Closed-walk bounds for the Kitaev model on a modulated honeycomb lattice, K = (1, 3)

Spins 1/2, with their three Pauli matrices Γ, sit on an infinite honeycomb lattice with a periodic pattern of couplings. Its 2D cell has eight sites (A1 to A6, B1, B2), and A4(0,−1) is A4 shifted by (0,−1) cells. Each cell's twelve bonds form two symmetry classes:
class 1, K₁ = 1: A1–B1, A2–B1, A3–B2, A4–B2, A5–B1, A6–B2 (making three-arm stars)
class 2, K₂ = 3: A1–A4(0,−1), A1–A6, A2–A3, A2–A4(−1,0), A3–A5(0,1), A5–A6(−1,0) (making hexagons)
A site uses a different Γ for each of its bonds in H = Σ K ΓᵢΓⱼ. Bound the ground-state energy per site, e, without assuming a flux sector.

Bounds are rounded outwards (lower ones down, upper ones up). Gaps come from the printed bounds.

Kitaev's mapping turns H into free Majorana fermions with conserved bond signs uᵢⱼ = −uⱼᵢ = ±1. For the best signs, e = −⟨|ε|⟩/2, averaged over the eigenvalues ε of Mᵢⱼ = iKuᵢⱼ. Row sums show |ε| ≤ 7. The moments μₙ = ⟨εⁿ⟩ count closed walks, and odd loops cancel against their reverses. Let w₁, w₂, w₃, w₄ be the mean product of iu around these loops, from −1 (π flux) to 1:
w₁: A1–A6–A5(1,0)–A3(1,−1)–A2(1,−1)–A4(0,−1), one hexagon a cell
w₂: A1–A6–B2–A3–A2–B1, three hexagons a cell
w₃: A1–B1–A2–A3–B2–A6–A5(1,0)–A3(1,−1)–A2(1,−1)–A4(0,−1), six decagons a cell
w₄: A1–A6–B2–A3–A2–B1–A5–A3(0,−1)–B2(0,−1)–A4(0,−1), six decagons a cell
With ΣK² = 19 at A1 and 3 at B1,
  μ₂ = 15
  μ₄ = 423
  μ₆ = 13419 + (2187/2)w₁ + (81/2)w₂
  μ₈ = 448335 + 87480w₁ + 3240w₂
  μ₁₀ = 15431715 + 4833270w₁ + 191970w₂ + 10935w₃ + 1215w₄

Cauchy–Schwarz gives e ≥ −√μ₂/2 ≥ −1.9365. An even polynomial that touches t = |ε| from above at 2 and 6 uses more:
  10944 + 3760t² − 92t⁴ + t⁶ − 12288t = (t − 2)²(t − 6)²(76 + 16t + t²) ≥ 0.
Averaging gives 12288⟨|ε|⟩ ≤ 41847 + (2187/2)w₁ + (81/2)w₂, which is at most 42981, at w₁ = 1 and w₂ = 1. So e ≥ −14327/8192 > −1.7490.

For a trial sector, take u = 1 along each bond as listed, but −1 on A1–A4(0,−1), repeated in every cell. Then w₁ = 1, w₂ = 1, w₃ = 1 and w₄ = 1, and this sector has μ₄ = 423 and μ₆ = 14553. Hölder's inequality gives e ≤ −√(μ₂³/μ₄)/2 ≤ −1.4123, and polynomials under |ε| of degree 8, 12, 16, 20 and 60 give −1.6046, −1.6115, −1.6206, −1.6361 and −1.6555. An uncertified band sum is −1.6560.

Any even polynomial above |ε| on [0, 7] bounds e from below once every loop is given its worst flux. A linear program picks one of each degree, and Sturm's theorem checks it. The last two columns describe the uncertified optimum, and like the gap they use the loop relations.
degree | loop types | e ≥ | with loop relations | relative gap to −1.6555 | touches at t | w₁, w₂, w₃, w₄
2 | 0 | −1.9365 | −1.9365 | 17% | 3.9 | –
4 | 0 | −1.8050 | −1.8050 | 9.0% | 3.0, 7.0 | –
6 | 2 | −1.7434 | −1.7434 | 5.3% | 2.4, 6.0 | 1, 1
8 | 2 | −1.7308 | −1.7308 | 4.5% | 2.2, 5.5, 7.0 | 1, 1
10 | 4 | −1.6832 | −1.6827 | 1.6% | 1.1, 3.6, 6.2 | 0.88, 1, 0.88, 1
12 | 6 | −1.6712 | −1.6705 | 0.91% | 0.8, 3.4, 6.1, 7.0 | 0.92, 1, 0.92, 1
14 | 16 | −1.6643 | −1.6633 | 0.47% | 0.6, 3.3, 5.9, 6.3 | 1, 1, 1, 1
16 | 26 | −1.6641 | −1.6615 | 0.36% | 0.6, 3.3, 5.4, 6.2, 7.0 | 1, 1, 1, 1
18 | 68 | −1.6641 | −1.6576 | 0.13% | 0.5, 3.1, 3.7, 6.1, 6.4 | 0.99, 1, 0.99, 1
20 | 135 | −1.6640 | −1.6574 | 0.11% | 0.5, 3.1, 3.6, 6.1, 6.4, 7.0 | 1, 1, 1, 1
Loops of types 1 and 2 merge into one of type 3, whose sign is their product. That relation requires −w₁ + w₂ + w₃ ≤ 1. Without the relations, the optimum at degree 10 has w₁ = 0.87, w₂ = 1 and w₃ = 1, which makes the left side 1.13.

The best lower bound is the table's entry for degree 20 with loop relations, from a separate polynomial that isn't printed. So −1.6574 ≤ e ≤ −1.6555. At degree 20 with the loop relations, w₁ ≤ 0.9 would force e ≥ −1.6554, so over 95% of those hexagons have zero flux; and w₂ ≤ 0.82 would force e ≥ −1.6553, so over 91% of those hexagons have zero flux; and w₃ ≤ 0.82 would force e ≥ −1.6554, so over 91% of those decagons have zero flux. Only w₁, w₂ and w₃ were tested in this way.